Heisenberg square-lattice fragment of six spins with a staggered mode

With Pauli matrices X, Y, Z, and no cut-off on the quanta, whose energy is the unit,
H = h + a†a + gV(a + a†), g = 0.4,
h = 0.5(X₁X₂ + Y₁Y₂ + Z₁Z₂ + X₂X₃ + Y₂Y₃ + Z₂Z₃ + X₂X₅ + Y₂Y₅ + Z₂Z₅ + X₃X₄ + Y₃Y₄ + Z₃Z₄ + X₄X₅ + Y₄Y₅ + Z₄Z₅ + X₅X₆ + Y₅Y₆ + Z₅Z₆),
V = Z₁ − Z₂ + Z₃ − Z₄ + Z₅ − Z₆.
Enclose the lowest energy E.

Bounds are rounded outwards (lower ones down, upper ones up). Gaps come from the printed numbers.

h has the lowest level −5.333. With |A|² = A†A, dropping |a + gV|² leaves h − 0.16V² ≥ −9.636, where
V² = 6 − 2(Z₁Z₂ − Z₁Z₃ + Z₁Z₄ − Z₁Z₅ + Z₁Z₆ + Z₂Z₃ − Z₂Z₄ + Z₂Z₅ − Z₂Z₆ + Z₃Z₄ − Z₃Z₅ + Z₃Z₆ + Z₄Z₅ − Z₄Z₆ + Z₅Z₆).
The bound ignores the commutators
C = [h, V] = 2i(X₁Y₂ − Y₁X₂ − X₂Y₃ + Y₂X₃ − X₂Y₅ + Y₂X₅ + X₃Y₄ − Y₃X₄ − X₄Y₅ + Y₄X₅ + X₅Y₆ − Y₅X₆),
D = [V, C] = −8(X₁X₂ + Y₁Y₂ + X₂X₃ + Y₂Y₃ + X₂X₅ + Y₂Y₅ + X₃X₄ + Y₃Y₄ + X₄X₅ + Y₄Y₅ + X₅X₆ + Y₅Y₆),
C†C = 48 − 8(Z₁Z₂ − X₁X₃ − Y₁Y₃ − X₁X₅ − Y₁Y₅ + Z₂Z₃ + Z₂Z₅ − X₂X₆ − Y₂Y₆ + Z₃Z₄ + Z₄Z₅ − X₄X₆ − Y₄Y₆ + Z₅Z₆) + 16(X₂X₄ + Y₂Y₄ + X₃X₅ + Y₃Y₅) + 8(X₁Y₂X₃Y₄ − X₁Y₂Y₃X₄ − Y₁X₂X₃Y₄ + Y₁X₂Y₃X₄ − X₁Y₂X₄Y₅ + X₁Y₂Y₄X₅ + Y₁X₂X₄Y₅ − Y₁X₂Y₄X₅ + X₁Y₂X₅Y₆ − X₁Y₂Y₅X₆ − Y₁X₂X₅Y₆ + Y₁X₂Y₅X₆ − X₂X₃Y₄Y₅ − X₂Y₃Y₄X₅ − Y₂X₃X₄Y₅ − Y₂Y₃X₄X₅ − X₂Y₃X₅Y₆ + X₂Y₃Y₅X₆ + Y₂X₃X₅Y₆ − Y₂X₃Y₅X₆ + X₃Y₄X₅Y₆ − X₃Y₄Y₅X₆ − Y₃X₄X₅Y₆ + Y₃X₄Y₅X₆) + 16(X₂Y₃X₄Y₅ + Y₂X₃Y₄X₅).

Eigenstates have ⟨[H, Va]⟩ = ⟨(C − V)a − gV²⟩ = 0. Adding cg times this and its adjoint turns the square into |a + g(1 − c)V − gcC|², and leaves h − g²[(1 + c²)V² − c(1 − c)D + c²C†C]. Its lowest level, a lower bound on E for any c, is at least −9.522 at c = 0.03, −9.472 at 0.05, −9.443 at 0.1, −9.612 at 0.15 and −9.972 at 0.2 (near the best of eleven values tried, 30 ms in all). For c = 0.1 the operator is
h − 0.1616V² + 0.0144D − 0.0016C†C.

The adiabatic bound works with the coordinate q = (a + a†)/2 instead. The zero-point energy of an oscillator of frequency κ gives a†a ≥ (1 − κ²)q² − (1 − κ)/2, and what is left can be minimized at each q. The lowest level of h + 0.8qV is concave in q, so it lies above its chords, and its slope is at most 4.8 in size. At q = 0, ±0.4, …, ±2.8 it is at least −5.334, −6.36, −7.938, −9.651, −11.431, −13.248, −15.09, −16.949. With κ = 0.05 the worst piece is −4.038 − 4.605q + 0.9975q² − 0.475, at q ≈ 2.308, so E ≥ −9.828. A finer and wider grid gives −9.827 at κ = 0.05, and a coherent state at q = 2.3 gives E ≤ −9.337.

Ritz gives −6.395 with 1 quantum, −7.208 with 2, −8.284 with 4, −9.154 with 8 and −9.35107 with 16. From below, E ≥ x if every 64×64 pivot Fₙ = h + n − x − (n + 1)g²VFₙ₊₁⁻¹V is positive, where a completed square shows Fₙ ≥ n/2 for large n. With that and Ritz at 43 quanta, E is in [−9.3514861, −9.3514860] (0.2 s). Relative to the shift from h's level (≈ 4.02) the gaps are 7.1% (square), 2.3% (commutator) and 12% (adiabatic).

uncertified means | h | V² | D | C†C
lowest level at c = 0 | −4.50 | 32.07 | 28.78 | 67.99
at c = 0.1 | −4.15 | 33.85 | 21.11 | 75.70
Ritz state, with ⟨a†a⟩ ≈ 5.3 | −4.02 | 34.10 | 18.76 | 95.06

As g varies, with the lower bounds on the left:
g | square | commutator (c) | adiabatic (κ) | E | coherent state
0.1 | −5.527 | −5.476 (0.2) | −5.522 (0.7) | [−5.429, −5.428] | −5.333
0.2 | −6.184 | −6.015 (0.15) | −6.172 (0.25) | [−5.855, −5.854] | −5.735
0.3 | −7.499 | −7.276 (0.15) | −7.571 (0.1) | [−7.122, −7.121] | −7.090
0.4 | −9.636 | −9.443 (0.1) | −9.827 (0.05) | [−9.352, −9.351] | −9.337
0.6 | −16.416 | −16.305 (0.05) | −16.761 (0) | [−16.265, −16.264] | −16.256
0.8 | −26.312 | −26.244 (0.02) | −26.720 (0) | [−26.222, −26.221] | −26.218